30 spins with all-to-all anisotropic exchange: bounds from sums of squares

30 spins ½ in a fully symmetric state have ferromagnetic couplings along x and antiferromagnetic ones along y, in a field (0, 0, 30). On the 31 states of S = 15, with [S_x, S_y] = iS_z,
H = −2 S_x² + S_y² − 30 S_z.
Bound the lowest eigenvalue E.

Bounds are rounded outwards (lower ones down, upper ones up). Gaps and percentages come from the printed numbers, unless stated otherwise.

A coherent state along the unit vector n has ⟨S_x²⟩ = 217.5 n_x² + 7.5, so ⟨H⟩ = −435 n_x² + 217.5 n_y² − 450 n_z − 7.5. At n = (√0.7296, 0, 0.52), E ≤ −558.87. At the unrounded minimum the curvatures of ⟨H⟩/S are 42.48 and 87.00, so harmonic fluctuations would lower its −558.879 by (√87.00 − √42.48)²/4, to −560.853 (uncertified). With m the projection on the unrounded best n, the states m = 14 and 13 lie 64.7 and 126 above m = 15, and |⟨15|H|13⟩| ≈ 16.0. Mixing m ≥ 13 gives E ≤ −560.890, m ≥ 11 gives E ≤ −561.034, m ≥ 7 gives E ≤ −561.056 and m ≥ −1 gives E ≤ −561.057.

Berezin–Lieb. H is an integral over coherent-state projectors, which resolve the identity, of a function found by S_x → 16 n_x and S_x² → 16·16.5 n_x² − 8. So E is at least that function's minimum on the sphere. The function is −528 n_x² + 264 n_y² − 480 n_z + 8. Adding 528 (n² − 1) and completing squares, E ≥ 8 − 528 − 240²/528 ≥ −629.10.

Real squares. Adding 2 times the Casimir S_x² + S_y² + S_z² = 240 gives H + 480 = 3 S_y² + 2 S_z² − 30 S_z. Completing each square, E ≥ −480 − 15²/2 ≥ −592.50. Equality would need the sharp values S_y = 0 and S_z = 7.5, against ΔS_x ΔS_y ≥ |⟨S_z⟩|/2 = 3.75.

Complex squares are positive too, and bring in the commutators:
A = 0.001 S_x + 0.05 iS_y, A†A = 0.000001 S_x² + 0.0025 S_y² − 0.00005 S_z,
B = 2.001 S_z − 14.975, B†B = 4.004001 S_z² − 59.92995 S_z + 224.250625.
With 2.001 times the Casimir,
H + 480.24 = 0.001 S_x² + 3.001 S_y² + 2.001 S_z² − 30 S_z = A†A/0.001 + B†B/2.001 + r S_y² − 14.975²/2.001,
where r = 3.001 − 0.05²/0.001 ≈ 0.50 > 0. So E ≥ −480.24 − 14.975²/2.001 ≥ −592.31.

Diagonalization gives E ≤ −561.0635, which is about 2.18 below the best coherent state's −558.879. Gaps are shares of that 2.18. The ground state's unrounded moments give ⟨A†A/0.001⟩ ≈ 12, ⟨B†B/2.001⟩ ≈ 16 and ⟨r S_y²⟩ ≈ 2.5. The harmonic estimate is too high by 9.7%. The best sums of squares of polynomials of degree d in the spin give these bounds, beside the (uncertified) moments of their dual solutions. Each row has its own certificate, which isn't printed, so d = 1 can beat the rounded squares above.
d | operators | E ≥ | gap | ⟨S_x²⟩ | ⟨S_y²⟩ | ⟨S_z²⟩ | ⟨S_z⟩ | time
1 | 4 | −592.2712 | 1432% | 183.97 | 0.08 | 55.95 | 7.48 | 20 ms
2 | 9 | −561.6349 | 26% | 163.91 | 4.61 | 71.49 | 7.95 | 50 ms
3 | 16 | −561.0967 | 1.5% | 164.57 | 5.03 | 70.40 | 7.90 | 0.2 s
4 | 25 | −561.0676 | 0.19% | 164.68 | 5.07 | 70.25 | 7.89 | 0.4 s
exact | – | −561.0636 | – | 164.70 | 5.07 | 70.23 | 7.89 | –

For other spins, with the linear terms multiplied by S/15, the energy, that scale and each method's gap are below. The row S = 15 uses the figures above, and the others unrounded ones.
S | E ≤ | scale | Berezin–Lieb | real squares | d = 1 | d = 2
7/2 | −31.55 | 1.66 | 1008% | 366% | 356% | 1.7%
15/2 | −140.43 | 1.55 | 2250% | 980% | 966% | 27%
15 | −561.06 | 2.18 | 3121% | 1442% | 1432% | 26%
30 | −2246.71 | 4.09 | 3269% | 1548% | 1542% | 13%
60 | −8993.06 | 7.94 | 3335% | 1599% | 1596% | 6.2%